Second-order perturbation theory made rigorous: a lower bound on the ⁶S° energy of Mn²⁰⁺

In Mn²⁰⁺, N = 5 electrons move around a fixed nucleus of charge Z = 25. In atomic units their nonrelativistic Hamiltonian is H = Σ h_i + Σ 1/r_ij, with h = −½∇² − Z/r and the second sum over the 10 pairs. We bound E, the lowest energy with total spin S = 5/2, orbital angular momentum L = 0 and odd parity, in the continuum and not just in a basis set. H conserves those and the z components of S and L, so we fix them all. States and levels of H always mean those of this sector. Working is shown rounded, but the final bounds have been verified in interval arithmetic from the exact integrals. Bounds on E are rounded outwards, and the windows between them come from the printed numbers. Some other working uses unrounded values, so its last digits may not match, and a number printed as zero may only be small.

Shells and pairs
The levels of h are −Z²/2n², which is −312.5 for the K shell (1s) and −78.125 for the L shell (2s and 2p). Call everything orthogonal to them external, or X. There h ≥ −Z²/18 = −34.72. All the spins are parallel, so the K shell holds at most one electron. The lowest occupation of the shells is KL⁴, with a one-electron energy of −Z² = −625. Its only ⁶S° term comes from the configuration 1s 2s 2p³. Call it Φ. Here are the hydrogenic pair states ψ, with the mean number of pairs that Φ has in each. The last column is the squared norm of the part of ψ/r₁₂ in which both electrons are external.
pair | number | ⟨r₁₂⟩ | ⟨1/r₁₂⟩ | both external
1s2s ³S | 1 | 0.2505 | 4.698 | 0.618
1s2p ³P° | 3 | 0.2153 | 5.643 | 2.74
2s2p ³P° | 3 | 0.3563 | 3.320 | 0.995
2p² ³P | 3 | 0.2888 | 4.102 | 2.25

The upper bound
Summed over the pairs, the repulsion is 4.698 + 3·5.643 + 3·3.320 + 3·4.102 = 43.89, so the hydrogenic state has the energy −581.11. With Z − q in place of Z in its orbitals, it has −(Z² − q²) + 1.756(Z − q). That is least at q = 0.878, and gives E ≤ −581.87. Hydrogenic orbitals with the separate charges 24.9 for 1s, 24.1 for 2s and 23.3 for 2p, made orthogonal in order of n, give E ≤ −582.37.

Floors under the other states
Bazley's inequality says that 1/r₁₂ ≥ Π(Π r₁₂ Π)⁻¹Π for any projector Π on pair states. For each pair we may choose Π according to where the other electrons are, since that commutes with everything that acts on the pair. Take Π to project on the KL or LL pair states, whichever makes the number of K electrons 1, and Π = 0 if neither does. The resulting Hamiltonian conserves the occupation of the shells. With one K electron, each pair within the K and L shells keeps a repulsion of 1/⟨r₁₂⟩. All other pairs keep nothing.

In KL³X, the K and L electrons must have spin 2. Of such terms, 1s 2s 2p² ⁵P keeps the least repulsion, 3.993 + 2·4.646 + 2·2.807 + 3.463 = 22.36. In the same way, each other occupation that occurs in the sector has a floor under its energy.
occupation | one-electron energy ≥ | lowest term | repulsion kept | floor
KL³X | −581.60 | 1s 2s 2p² ⁵P | 22.36 | −559.24
KL²X² | −538.19 | 1s 2s 2p ⁴P° | 11.45 | −526.75
L⁴X | −347.22 | – | 0 | −347.22
L³X² | −303.82 | – | 0 | −303.82
Of the remaining occupations that symmetry doesn't rule out, KLX³ has the lowest floor, −490.80.
Φ itself keeps a repulsion of 36.74, for an energy of −588.26. So far, then, E ≥ −588.26.

Treating Φ exactly
We needn't give up any repulsion in Φ. Let μ = ⟨Φ|H|Φ⟩ = −581.11, and let R = (H − μ)Φ be the residual. Divide the states orthogonal to Φ into parts, such that H is at least the operator that equals μ + g_c on part c, and let w_c be the squared norm of R in that part. For a state aΦ + Σ χ_c, completing the square in each χ_c gives
⟨H − μ + x⟩ ≥ x|a|² + Σ [2 Re(a⟨χ_c|R⟩) + (x + g_c)|χ_c|²] ≥ [x − Σ w_c/(x + g_c)]|a|².
So E ≥ μ − x whenever every x + g_c is positive and x ≥ Σ w_c/(x + g_c). This is the Feshbach–Schur, or Löwdin, bound. Each gap g_c is a floor less μ.

Since Φ is an eigenstate of Σ h_i, R is just the part of (Σ 1/r_ij)Φ that is orthogonal to Φ. Its weight in L³X² is 0.618 + 3·2.74 = 8.83. Its weight in KL³X can be estimated from the spherical mean Y(r) of the potential that an outer electron feels from the others. The external part of Y times its orbital has a squared norm of ⟨Y²⟩ less the part within K and L, which is 344.3 − 311.2 = 33.0 for 2s and 399.1 − 368.8 = 30.3 for 2p. That adds up to 124 over the outer electrons, and with exchange and the other moves it is 89.1. Its whole squared norm is the variance σ² = 109, and the lowest gap is g = 21.87. Temple's inequality would give x = σ²/g = 4.99. Our inequality with a single part needs x(x + 21.87) = 109, or x = 4.19. But not all of R lies at the lowest floor. With one part for each occupation, x = 3.69:
part | weight w | gap g | w/(x + g)
KL³X | 89.1 | 21.87 | 3.49
KL²X² | 9.75 | 54.36 | 0.17
L⁴X | 1.44 | 233.9 | 0.01
L³X² | 8.83 | 277.3 | 0.03

Step 1
We can divide a part further by the hydrogenic shell n of its external electrons, counting the continuum as n = ∞. Beyond shell n, each has h ≥ −Z²/2(n + 1)². At each step we try separating the next shell wherever we can, as far as n = 4 for one external electron and n = 3 for two.

Fixing the angular momentum l of a lone external electron fixes the parity of the others and limits their L, which can rule out their lowest term. In each part of KL³X that isn't yet divided by l, we try separating l = 0, the only l with any weight that would raise the floor.

The Hamiltonian H′ behind the floors discards D = H − H′ ≥ 0, whose mean in Φ is Δ = 43.89 − 36.74 = 7.15. With P = |Φ⟩⟨Φ|, our bound amounts to dropping (1 − P)D(1 − P). If we drop (1 − τP)D(1 − τP) instead, R is multiplied by τ, and Φ loses (1 − τ)²Δ. Writing s = Σ w_c/(x + g_c), the condition becomes x ≥ (1 − τ)²Δ + τ²s, which at the best τ is x ≥ sΔ/(s + Δ).

Of the five divisions that we try, we list the best two.
try | x falls by
separate n = 3 in KL³X | 0.75
separate l = 0 in KL³X | 0.04
use the discarded repulsion | 1.18
So we use the discarded repulsion. Then x = 2.51, with s = 3.86.

Step 2
try | x falls by
separate n = 3 in KL³X | 0.39
separate l = 0 in KL³X | 0.02
separate n = 3 in KL²X² | 0.02
separate n = 3 in L⁴X | 0.00
separate n = 3 in L³X² | 0.00
So we separate n = 3 in KL³X. Then x = 2.12, with:
part | weight w | gap g | w/(x + g)
KL³X with n = 3 for X | 33.0 | 21.87 | 1.38
KL³X with n ≥ 4 for X | 56.1 | 37.06 | 1.43

Step 3
The floors don't need any repulsion in Φ. So where Π would put a pair's electron back in the L shell to make KL⁴, we can instead project on pairs with that electron in shell n = 3. The largest eigenvalue of r₁₂ is under 13.62/Z with a K partner and 16.81/Z with an L partner, so that shell's floor in KL³X rises by 25(1/13.62 + 3/16.81) = 6.30. But Φ then keeps no repulsion, so Δ grows to 43.89.

Of the six divisions that we try, we list the best three.
try | x falls by
separate l = 0 in KL³X with n = 3 for X | 0.01
separate n = 4 in KL³X | 0.09
separate n = 3 in KL²X² | 0.02
let the n = 3 electron of KL³X feel the repulsion | −0.42
So we separate n = 4 in KL³X. Then x = 2.03, with:
part | weight w | gap g | w/(x + g)
KL³X with n = 4 for X | 9.07 | 37.06 | 0.23
KL³X with n ≥ 5 for X | 47.0 | 44.09 | 1.02

Step 4
Of the six divisions that we try, we list the best three.
try | x falls by
separate l = 0 in KL³X with n = 3 for X | 0.01
separate l = 0 in KL³X with n ≥ 5 for X | 0.00
separate n = 3 in KL²X² | 0.02
let the n = 3 electron of KL³X feel the repulsion | −0.36
We keep a try only if it lowers x by at least 1.2%, before rounding. Here none does, so we stop.

The proof
Take x = 2.04. The lowest gap of any state is 21.87, so every x + g_c is positive, and Σ w_c/(x + g_c) = 32.991/23.910 + 9.0668/39.101 + 47.036/46.133 + 9.7493/56.397 + 1.4399/235.92 + 8.8337/279.33 = 2.842. With Δ = 7.153, that makes sΔ/(s + Δ) = 2.034 ≤ x. So E ≥ μ − 2.04, with μ ≥ −581.11.

Result
−583.15 ≤ E ≤ −582.37. The window of 0.78 is 1.8% of the hydrogenic state's repulsion, where Bazley's inequality alone left 5.89.